NH⁷⁺ at a bond length of 0.4: a lower bound from the local energy, built term by term

An electron moves around two fixed nuclei on the z axis: A, of charge 7, at z = −0.2, and B, of charge 1, at z = 0.2. Its distances are a from A and b from B. E is the ground-state energy. In atomic units, without the constant Coulomb energy between A and B,
  H = −∇²/2 + V, with V = −7/a − 1/b.
A large variational calculation gives E ≈ −26.9984 (computed), and the continuum starts at 0. The task is to prove a lower bound without a basis set.

The configurations are |a − b| ≤ 0.4 ≤ a + b. Let c = (a² + b² − 0.16)/(2ab), the cosine of the angle between the directions to A and B. The lowest state is unique and has no nodes, so it is a function of a and b. With Δ = ∇²,
  |∇a|² = 1, |∇b|² = 1, ∇a·∇b = c, Δa = 2/a, Δb = 2/b.

The local energy of φ = exp(−S) is
  W = Hφ/φ = V + ΔS/2 − |∇S|²/2.
For any state ψ of this form, integration by parts gives ⟨ψ|H − W|ψ⟩ = ∫|∇ψ − ψ∇φ/φ|²/2 ≥ 0, so E ≥ inf W (Barta's inequality). Here S must be finite inside the region. It may have cusps, but no kink across a surface, which would add a delta function to W. W is concave in the coefficients of S, so optimizing them is a convex problem with one constraint for each configuration, and only a few constraints are active. Adding a multiple of f to S changes W at the rate Δf/2 − ∇S·∇f. It can raise the best bound by at most its coefficient times the sum of these rates, weighted by the active constraints' Lagrange multipliers. Limits are for ε → 0⁺. Where W diverges, the constraint is that its leading coefficient is not negative, and the rates are those of that coefficient. The rates use the printed coefficients. Multipliers and optimized values are only computed. The multipliers add up to 1, apart from those where W diverges, and negligible ones are left out. “Proved” means that W ≥ the bound, with its denominators cleared, was verified rigorously for all configurations by Bernstein subdivision. Proved bounds are rounded down, and the gaps and their percentages come from the bounds and E as printed.

Start with S = αa + βb, for which
  W = (α − 7)/a + (β − 1)/b − α²/2 − β²/2 − αβc.
With β = 1 and α = 7, E ≥ −32 is proved, which leaves a gap of 5.0 to the computed E.
At the optimum, the active constraints are:
  (1) a = 0.2, b = 0.6 (on the axis, on the side of A): W = −α²/2 − αβ − β²/2 + 5α + 5β/3 − 110/3, multiplier 1
  (2) a = 0.4 + ε, b = ε (at B): εW → β − 1, multiplier 6.3
  (3) a = ε, b = 0.4 + ε (at A): εW → α − 7, multiplier 3
Constraint (1) lies on a = b − 0.4, where
  W = (β − 1)/b − (α + β)²/2 + 5(α − 7)/(5b − 2).

Each new term comes from a scan of simple ones, with constants sized from the variational wave function. Every candidate in turn is added, with all the coefficients roughly optimized, and one is picked by how much of the gap it closes, with a penalty for a long Δf. The other candidates shown are sampled afterwards, favouring those that gain, but leaving out any that beat it or nearly tie. Pairs of the candidates shown are tried too, though some may be skipped. A pair is kept only if it looks clearly better than those tried that include the term picked and have no tiny coefficient. The search also tries dropping a term that it added earlier, or changing any constant in it. These tries are reported only when they are adopted.

Round 1. About 25 candidates are tried for a term γf, including these:
  f = ab/(0.3 + ab), Δf = −6(12 − 225a² − 40ab − 225b² + 250a³b + 250ab³)/(5ab(3 + 10ab)³).
  f = (a − b)⁶, Δf = 12(a − b)⁵/a − 12(a − b)⁵/b + 60(1 − c)(a − b)⁴.
  f = ab/(a + b), Δf = −2(4ab − 25a⁴ − 25a³b − 25ab³ − 25b⁴)/(25ab(a + b)³).
  f = a², Δf = 6. It makes ε²W → −2γ² at a = 1/ε + 0.4, b = 1/ε, so γ = 0.
  f = (a − b)³, Δf = −6a²/b + 30a + 6b²/a − 30b − 12ac + 12bc.
  f = ln(0.2 + b²), Δf = 6/(0.2 + b²) − 4b²/(0.2 + b²)².
The rates are left out, because not all their weighted sums are reliable.
With all the coefficients optimized again:
  f | best γ | bound
  ab/(0.3 + ab) | 0.71 | −28.8
  (a − b)⁶ | −7.5 | −28.9
  ab/(a + b) | 1.3 | −28.4
  (a − b)³ | no gain (meaning under about 1% of what is left to gain)
  ln(0.2 + b²) | no gain
Keep ab/(a + b), so that S = αa + βb + γab/(a + b).
With γ = 1.3, β = 0.2 and α = 6.2, E ≥ −28.45 is proved, which leaves a gap of 1.5.
At the optimum, the active constraints are:
  (1) a = 0.117, b = 0.517 (on the axis, on the side of A): multiplier 0.5
  (2) a = 0.516, b = 0.116 (on the axis, on the side of B): multiplier 0.26
  (3) a = 0.1015, b = 0.2985 (between A and B, on the side of A): multiplier 0.24
Constraint (2) lies on a = 0.4 + b, where
  W = (β − 1)/b + 5(α − 7)/(2 + 5b) + 5γb/((2 + 5b)(0.4 + 2b)) + γ(2 + 5b)/(5b(0.4 + 2b)) + γ/(0.4 + 2b) − 3γ(2 + 5b)/(5(0.4 + 2b)²) − 3γb/(0.4 + 2b)² + 4γb(2 + 5b)/(5(0.4 + 2b)³) − (α + β + 0.2γ(2 + 5b)/(0.4 + 2b) + γb/(0.4 + 2b) − 0.4γb(2 + 5b)/(0.4 + 2b)²)²/2.

Round 2. About 25 candidates are tried for a term δf, including these:
  f = ab, Δf = 2a/b + 2b/a + 2c. It makes ε²W → −2δ² at a = 1/ε + 0.4, b = 1/ε, so δ = 0.
  f = ab/(0.1 + ab), Δf = −2(4 − 75a² − 40ab − 75b² + 250a³b + 250ab³)/(5ab(1 + 10ab)³).
  f = a²/(0.2 + a²), Δf = −10(5a² − 3)/(1 + 5a²)³.
  f = a². It makes ε²W → −2δ² at a = 1/ε + 0.4, b = 1/ε, so δ = 0.
  f = ln(0.1 + b²), Δf = 6/(0.1 + b²) − 4b²/(0.1 + b²)².
  f = ln(a² + b²), Δf = 12/(a² + b²) − 4a²/(a² + b²)² − 4b²/(a² + b²)² − 8abc/(a² + b²)².
With all the coefficients optimized again:
  f | rates at (1), (2), (3) | weighted sum | best δ | bound
  ab/(0.1 + ab) | −5.8, −5.7, 4.0 | −3.4 | −0.16 | −27.93
  a²/(0.2 + a²) | 4.5, −6.3, 6.6 | 2.2 | 0.31 | −27.88
  ln(0.1 + b²) | −16.4, 9.40, 31.8 | 1.9 | 0.11 | −28.30
  ln(a² + b²) | −22, −22, 79 | 2.2 | 0.018 | −28.40
Keep a²/(0.2 + a²), so that S = αa + βb + γab/(a + b) + δa²/(0.2 + a²).
With δ = 0.3, γ = 1.4, β = 0.22 and α = 5.75, E ≥ −27.93 is proved, which leaves a gap of 0.93.
At the optimum, the active constraints are:
  (1) a = 0.244, b = 0.644 (on the axis, on the side of A): multiplier 0.44
  (2) a = 0.0765, b = 0.3235 (between A and B, on the side of A): multiplier 0.28
  (3) a = 0.52, b = 0.12 (on the axis, on the side of B): multiplier 0.2
  (4) a = 0.06, b = 0.46 (on the axis, on the side of A): multiplier 0.08

Round 3. About 25 candidates are tried for a term ηf, including these:
  f = ln(0.3 + a² + b²), Δf = 8(53 + 50a² + 50b²)/(3 + 10a² + 10b²)².
  f = (a − b)³.
  f = a². It makes ε²W → −2η² at a = 1/ε + 0.4, b = 1/ε, so η = 0.
  f = a/(a + b), Δf = 2/(a(a + b)) − 2(2 + c)/(a + b)² − 2a/(b(a + b)²) + 4a(1 + c)/(a + b)³.
  f = ab. It makes ε²W → −2η² at a = 1/ε + 0.4, b = 1/ε, so η = 0.
  f = ln(0.1 + b²).
  f = (a − b)⁶.
With all the coefficients optimized again:
  f | rates at (1), (2), (3), (4) | weighted sum | best η | bound
  ln(0.3 + a² + b²) | −11.5, 21.8, −7.95, −5.04 | −0.95 | −0.35 | −27.56
  (a − b)³ | 1.2, −3.6, −3.1, 7.0 | −0.54 | −0.15 | −27.84
  a/(a + b) | −2.0, 8.4, 0.092, 11 | 2.4 | 0.091 | −27.77
  ln(0.1 + b²) | −15.4, 30.6, 8.86, −16.2 | 2.3 | 0.15 | −27.65
  (a − b)⁶ | −0.16, 0.24, −0.39, −0.89 | −0.15 | −1.2 | −27.79
Keep ln(0.3 + a² + b²), so that S = αa + βb + γab/(a + b) + δa²/(0.2 + a²) + η ln(0.3 + a² + b²).
With η = −0.35, δ = 0.38, γ = 0.8, β = 0.77 and α = 6.245, E ≥ −27.57 is proved, which leaves a gap of 0.57.
At the optimum, the active constraints are:
  (1) a = 0.29, b = 0.69 (on the axis, on the side of A): multiplier 0.41
  (2) a = 0.081, b = 0.346 (on the side of A): multiplier 0.37
  (3) a = 0.515, b = 0.115 (on the axis, on the side of B): multiplier 0.16
  (4) a = 1/ε, b = 1/ε + 0.4 (far away, on the axis, on the side of A): W → −α²/2 − αβ − αγ/2 − β²/2 − βγ/2 − γ²/8, multiplier 0.04
  (5) a = 0.032, b = 0.432 (on the axis, on the side of A): multiplier 0.02

Round 4. About 25 candidates are tried for a term ζf, including these:
  f = ln(0.1 + b²).
  f = b²/(0.5 + b²), Δf = −4(2b² − 3)/(1 + 2b²)³.
  f = ab. It makes ε²W → −2ζ² at a = 1/ε + 0.4, b = 1/ε, so ζ = 0.
  f = a²/(0.05 + a²), Δf = −40(20a² − 3)/(1 + 20a²)³.
With all the coefficients optimized again:
  f | rates at (1), (2), (3), (4), (5) | weighted sum | best ζ | bound
  ln(0.1 + b²) | −15, 21, 9.9, 0, −16 | 2.9 | 0.083 | −27.44
  b²/(0.5 + b²) | −4.7, 6.4, 2.4, 0, −4.5 | 0.74 | 0.31 | −27.43
  a²/(0.05 + a²) | −10, 22, −3.9, 0, 47 | 4.4 | 0.011 | −27.53
Keep b²/(0.5 + b²), so that S = αa + βb + γab/(a + b) + δa²/(0.2 + a²) + η ln(0.3 + a² + b²) + ζb²/(0.5 + b²).
With ζ = 0.3, η = −0.39, δ = 0.38, γ = 0.73, β = 0.57 and α = 6.314, E ≥ −27.45 is proved, which leaves a gap of 0.45.
The search went further, but those steps are left out, as each gained little or was not proved.

In all, S = 6.314a + 0.57b + 0.73ab/(a + b) + 0.38a²/(0.2 + a²) − 0.39 ln(0.3 + a² + b²) + 0.3b²/(0.5 + b²)
gives E ≥ −27.45. The gap is 9.0% of the first one, and 1.7% of the binding energy. Optimized, all the terms give −27.43, and leaving out one that was added earlier would give:
  without ab/(a + b): −32.0
  without a²/(0.2 + a²): −28.23
  without ln(0.3 + a² + b²): −27.81